Spectral gap of a quantum graph with eleven vertices and 17 wires

The wires are AD, BF, CE, FG, GI of length 1; AB, AC, BC, BH, DE, DH, EF, GH, GJ, HI, IJ, JK of length 2. The Hamiltonian is −d²/dx², with ψ continuous and outgoing slopes that add up to zero at each vertex, so λ₁ = 0. Bound the gap λ₂. Does deleting a wire raise it or lower it?

Bounds are rounded outwards (lower ones down, upper ones up). Percentages and ratios come from the printed bounds.

Cutting JK disconnects the graph, so rearrangement compares it only with an interval of the same length 29 (Nicaise): λ₂ ≥ π²/841 ≥ 0.0117.

From above, take ψ linear on each wire, with A = −5, B = −3, C = −5, D = −4, E = −4, F = −1, G = 3, H = 0, I = 4, J = 8, K = 11.

wire | ℓ | ∫ψ′² | ∫ψ | ∫ψ²
AB | 2 | 2 | −8 | 98/3
AC | 2 | 0 | −10 | 50
AD | 1 | 1 | −9/2 | 61/3
BC | 2 | 2 | −8 | 98/3
BF | 1 | 4 | −2 | 13/3
BH | 2 | 9/2 | −3 | 6
CE | 1 | 1 | −9/2 | 61/3
DE | 2 | 0 | −8 | 32
DH | 2 | 8 | −4 | 32/3
EF | 2 | 9/2 | −5 | 14
FG | 1 | 16 | 1 | 7/3
GH | 2 | 9/2 | 3 | 6
GI | 1 | 1 | 7/2 | 37/3
GJ | 2 | 25/2 | 11 | 194/3
HI | 2 | 8 | 4 | 32/3
IJ | 2 | 8 | 12 | 224/3
JK | 2 | 9/2 | 19 | 182
all | 29 | 163/2 | −7/2 | 1727/3

With its mean removed, λ₂ ≤ (163/2)/(1727/3 − (−7/2)²/29) = 28362/200185 ≤ 0.1417.

On all such functions, ∫ψ′² − 0.138∫ψ² has the diagonal (1.77, 2.178, 1.77, 1.77, 1.77, 2.316, 2.724, 1.632, 1.77, 1.224, 0.408) and the off-diagonals −1.023 for ℓ = 1 and −0.546 for ℓ = 2. Of its pivots 1.77, 2.01, 1.35, 0.993, 0.230, −3.30, 3.04, 3.22, 1.40, 0.752, 0.012, one is negative, so these functions' gap exceeds 0.138. The rest of a general ψ vanishes at the vertices, adds its energy without a cross term, and costs at least π²/4. By Cauchy–Schwarz, 1/λ₂ ≤ 1/0.138 + 4/π², so λ₂ ≥ 0.1306. Dividing the wires into equal elements, the same two arguments give:

length | nodes | lower | upper | width/upper | time
1 | 23 | 0.1344 | 0.1364 | 1.5% | 2 ms
1/2 | 52 | 0.13470 | 0.13517 | 0.35% | 5 ms
1/4 | 110 | 0.13476 | 0.13489 | 0.096% | 10 ms
1/8 | 226 | 0.134781 | 0.134811 | 0.022% | 30 ms

On a wire of length ℓ, a solution of energy k² is fixed by its end values, which allows an exact count. The number of levels below k² is Σ⌊kℓ/π⌋ plus the number of negative Gaussian pivots of the vertex matrix with diagonal Σ cot kℓ and off-diagonals −1/sin kℓ.

Here every kℓ is below π, so only the pivots count.

k | pivots, A to K | count
0.36713 | 4.82, 5.46, 3.65, 2.69, 0.576, −10.5, 8.16, 8.56, 3.77, 2.01, 3.7×10⁻⁵ | 1
0.36714 | 4.82, 5.46, 3.65, 2.69, 0.576, −10.5, 8.16, 8.56, 3.77, 2.01, −6.6×10⁻⁵ | 2

The count alone gives 0.1347844 ≤ λ₂ ≤ 0.1347918, and its lower bound is 12 times the first one.

Deleting a wire removes both a connection and some length. The same count is repeated for each wire that lies on a loop.

deleted | trial ψ at its vertices | new λ₂ ≥ | new λ₂ ≤ | change of midpoint
GJ | 3, 8 | 0.10630 | 0.10631 | −21%
DH | −4, 0 | 0.10934 | 0.10935 | −19%
FG | −1, 3 | 0.075126 | 0.075128 | −44%
HI | 0, 4 | 0.11395 | 0.11396 | −15%
IJ | 4, 8 | 0.12307 | 0.12308 | −8.7%
BH | −3, 0 | 0.12277 | 0.12278 | −8.9%
EF | −4, −1 | 0.12102 | 0.12103 | −10%
GH | 3, 0 | 0.12566 | 0.12567 | −6.8%
AB | −5, −3 | 0.13632 | 0.13633 | +1.1%
BC | −3, −5 | 0.13587 | 0.13588 | +0.81%
BF | −3, −1 | 0.11904 | 0.11905 | −12%
AD | −5, −4 | 0.13542 | 0.13543 | +0.47%
CE | −5, −4 | 0.13757 | 0.13758 | +2.1%
GI | 3, 4 | 0.12935 | 0.12936 | −4.0%
AC | −5, −5 | 0.14558 | 0.14559 | +8.0%
DE | −4, −4 | 0.14274 | 0.14275 | +5.9%

Among these, the largest rise is 8.0%, for AC, and the largest fall is 44%, for FG.